Testing a local energy checked on a grid for a linear rotor in an axial field

(a) A linear rotor has H = L² + V with V = 6 cos²θ − cos³θ, in units of its rotational constant. E₀ is its lowest energy with L_z = 2. Writing ψ = f(θ) sin²θ e^(2iϕ) turns H into −∇² + V on f, where ∇²f = f″ + 5f′ cot θ, with weight sin⁵θ, and V gains the constant 6. With c = cos θ ∈ [−1, 1] and the constant 6 included, V = −c³ + 6c² + 6. Let C be the least value of Hξ/ξ at c = −1/2, 0 and 1/2, where ξ > 0 stands for f and has −ξ′/ξ = −c sin θ. Prove or refute the claim E₀ ≥ C.
(b) As in (a), with V = 6 cos²θ − 2 cos³θ (which becomes −2c³ + 6c² + 6) and −ξ′/ξ = (c² − c) sin θ.
(c) As in (a), with V = 6 cos²θ − 16 cos³θ (which becomes −16c³ + 6c² + 6) and −ξ′/ξ = (c² + 1/2) sin θ.

Bounds are rounded outwards (lower ones down, upper ones up), and in the proof C is rounded towards E₀. Gaps and percentages come from the rounded numbers as printed.

(a) The local energy is −c³ + 6c² + 6 + (1 − 7c²) − (c² − c⁴) = c⁴ − c³ − 2c² + 7, with the values
  c = −1/2: 1/16 + 1/8 − 1/2 + 7 = 107/16
  c = 0: 7
  c = 1/2: 1/16 − 1/8 − 1/2 + 7 = 103/16
so C = 103/16 = 6.4375. But as c → 1 it tends to 1 − 1 − 2 + 7 = 5, which is lower, so Barta's inequality with ξ does not give C.

For real W(θ), integrating ‖f′ + Wf‖² by parts gives H = A†A + U, with A = d/dθ + W and U = V + div W − W², where div W = W′ + 5W cot θ. As A†A ≥ 0, E₀ ≥ inf U, and a number lies under U if the difference can be written with no negative term. With W = ac sin θ, U = a²c⁴ − c³ + (−a² + 7a + 6)c² + 6 − a, and inf U is largest near a = −0.714. For W = −(7c/10) sin θ,
  div W = 7/10 − 49c²/10 and W² = 49c²/100 − 49c⁴/100
  U = 49c⁴/100 − c³ + 61c²/100 + 67/10
  U − 67/10 = 49c⁴/100 − c³ + 61c²/100 = (49/100)c²(c − 50/49)² + 489c²/4900 ≥ 0
so E₀ ≥ 67/10 = 6.7. That exceeds C, so the claim is true here.

Upper bound. The mean energy of any trial state is at least E₀. Take f = 1 + c/5, so that f′ = −(1/5) sin θ. Averaging over the normalized measure, ⟨cⁿ⁺²⟩/⟨cⁿ⟩ = (n + 1)/(n + 7) and odd moments vanish, so ⟨c²⟩ = 1/7 and ⟨c⁴⟩ = 1/21. Then
  norm = ⟨c²/25 + 2c/5 + 1⟩ = 1/175 + 1 = 176/175
  kinetic = ⟨−c²/25 + 1/25⟩ = −1/175 + 1/25 = 6/175
  potential = ⟨−c⁵/25 − 4c⁴/25 + 7c³/5 + 156c²/25 + 12c/5 + 6⟩ = −4/525 + 156/175 + 6 = 3614/525
and E₀ ≤ (6/175 + 3614/525)/(176/175) = 227/33 < 6.8788.

A more flexible state does better. Take f = 1 + c/20 − 2c²/5, so that f′ = (4c/5 − 1/20) sin θ. With ⟨c⁶⟩ = 5/231 as well,
  norm = ⟨4c⁴/25 − c³/25 − 319c²/400 + c/10 + 1⟩ = 4/525 − 319/2800 + 1 = 7507/8400
  kinetic = ⟨−16c⁴/25 + 2c³/25 + 51c²/80 − 2c/25 + 1/400⟩ = −16/525 + 51/560 + 1/400 = 53/840
  potential = ⟨−4c⁷/25 + c⁶ + 223c⁵/400 − 157c⁴/40 − 16c³/25 + 243c²/200 + 3c/5 + 6⟩ = 5/231 − 157/840 + 243/1400 + 6 = 11566/1925
and E₀ ≤ (53/840 + 11566/1925)/(7507/8400) < 6.7937.

So 6.7000 ≤ E₀ ≤ 6.7937, a gap of 1.4% of the height above the bottom of the well. Numerically (uncertified) E₀ ≈ 6.79248. On the same scale the lower bound misses it by 1.4%, and the upper bounds 6.8788 and 6.7937 by 1.3% and 0.018%. C = 6.4375 lies below the numerical E₀ by 5.2% of that scale.

(b) The local energy is −2c³ + 6c² + 6 + (8c³ − 7c² − 2c + 1) − (−c⁶ + 2c⁵ − 2c³ + c²) = c⁶ − 2c⁵ + 8c³ − 2c² − 2c + 7, with the values
  c = −1/2: 1/64 + 1/16 − 1 − 1/2 + 1 + 7 = 421/64
  c = 0: 7
  c = 1/2: 1/64 − 1/16 + 1 − 1/2 − 1 + 7 = 413/64
so C = 413/64 < 6.4532. But as c → −1 it tends to 1 + 2 − 8 − 2 + 2 + 7 = 2, which is lower, so Barta's inequality with ξ does not give C.

With W = ac sin θ, U = a²c⁴ − 2c³ + (−a² + 7a + 6)c² + 6 − a, and inf U is largest near a = −0.571. For W = −(4c/7) sin θ,
  div W = 4/7 − 4c² and W² = 16c²/49 − 16c⁴/49
  U = 16c⁴/49 − 2c³ + 82c²/49 + 46/7
  U − 46/7 = 16c⁴/49 − 2c³ + 82c²/49 = c²(1 − c)(82/49 − 16c/49) ≥ 0
so E₀ ≥ 46/7 > 6.5714. That exceeds C, so the claim is true here.

Upper bound. Take f = 1 + c/4, so that f′ = −(1/4) sin θ. Averaging over the normalized measure, ⟨cⁿ⁺²⟩/⟨cⁿ⟩ = (n + 1)/(n + 7) and odd moments vanish, so ⟨c²⟩ = 1/7 and ⟨c⁴⟩ = 1/21. Then
  norm = ⟨c²/16 + c/2 + 1⟩ = 1/112 + 1 = 113/112
  kinetic = ⟨−c²/16 + 1/16⟩ = −1/112 + 1/16 = 3/56
  potential = ⟨−c⁵/8 − 5c⁴/8 + c³ + 51c²/8 + 3c + 6⟩ = −5/168 + 51/56 + 6 = 289/42
and E₀ ≤ (3/56 + 289/42)/(113/112) = 2330/339 < 6.8732.

A more flexible state does better. Take f = 1 + c/10 − 2c²/5, so that f′ = (4c/5 − 1/10) sin θ. With ⟨c⁶⟩ = 5/231 as well,
  norm = ⟨4c⁴/25 − 2c³/25 − 79c²/100 + c/5 + 1⟩ = 4/525 − 79/700 + 1 = 1879/2100
  kinetic = ⟨−16c⁴/25 + 4c³/25 + 63c²/100 − 4c/25 + 1/100⟩ = −16/525 + 9/100 + 1/100 = 73/1050
  potential = ⟨−8c⁷/25 + 28c⁶/25 + 11c⁵/10 − 209c⁴/50 − 32c³/25 + 63c²/50 + 6c/5 + 6⟩ = 4/165 − 209/1050 + 9/50 + 6 = 2312/385
and E₀ ≤ (73/1050 + 2312/385)/(1879/2100) < 6.7893.

So 6.5714 ≤ E₀ ≤ 6.7893, a gap of 3.2% of the height above the bottom of the well. Numerically (uncertified) E₀ ≈ 6.78717. On the same scale the lower bound misses it by 3.2%, and the upper bounds 6.8732 and 6.7893 by 1.3% and 0.031%. C ≈ 6.45313 lies below the numerical E₀ by 4.9% of that scale.

(c) The local energy is −16c³ + 6c² + 6 + (8c³ + c) − (−c⁶ + 3c²/4 + 1/4) = c⁶ − 8c³ + 21c²/4 + c + 23/4, with the values
  c = −1/2: 1/64 + 1 + 21/16 − 1/2 + 23/4 = 485/64
  c = 0: 23/4
  c = 1/2: 1/64 − 1 + 21/16 + 1/2 + 23/4 = 421/64
so C = 23/4 = 5.75. But as c → 1 it tends to 1 − 8 + 21/4 + 1 + 23/4 = 5, which is lower, so Barta's inequality with ξ does not give C.

With W = (bc² + a) sin θ, U = b²c⁶ + (2ab − b²)c⁴ + (8b − 16)c³ + (a² − 2ab + 6)c² + (6a − 2b)c + 6 − a², and inf U is largest near a = 0.320 and b = 1.33. For W = (13c²/10 + 2/5) sin θ,
  div W = 52c³/5 − c/5 and W² = −169c⁶/100 + 13c⁴/20 + 22c²/25 + 4/25
  U = 169c⁶/100 − 13c⁴/20 − 28c³/5 + 128c²/25 − c/5 + 146/25
  U − 291/50 = (1/2)(c − 1/5)² + c²(1 − c)[(1 − c)[(169/100)(c + 1)² + 273/100] + 7/50] + 3c²/50 ≥ 0
so E₀ ≥ 291/50 = 5.82. That exceeds C, so the claim is true here.

Upper bound. Take f = 1 + 2c/3, so that f′ = −(2/3) sin θ. Averaging over the normalized measure, ⟨cⁿ⁺²⟩/⟨cⁿ⟩ = (n + 1)/(n + 7) and odd moments vanish, so ⟨c²⟩ = 1/7 and ⟨c⁴⟩ = 1/21. Then
  norm = ⟨4c²/9 + 4c/3 + 1⟩ = 4/63 + 1 = 67/63
  kinetic = ⟨−4c²/9 + 4/9⟩ = −4/63 + 4/9 = 8/21
  potential = ⟨−64c⁵/9 − 56c⁴/3 − 8c³ + 26c²/3 + 8c + 6⟩ = −8/9 + 26/21 + 6 = 400/63
and E₀ ≤ (8/21 + 400/63)/(67/63) = 424/67 < 6.329.

So 5.820 ≤ E₀ ≤ 6.329, a gap of 3.1% of the height above the bottom of the well (16.3). Numerically (uncertified) E₀ ≈ 6.2890. On the same scale the lower bound misses it by 2.9%, and the upper by 0.25%. C = 5.75 lies below the numerical E₀ by 3.3% of that scale.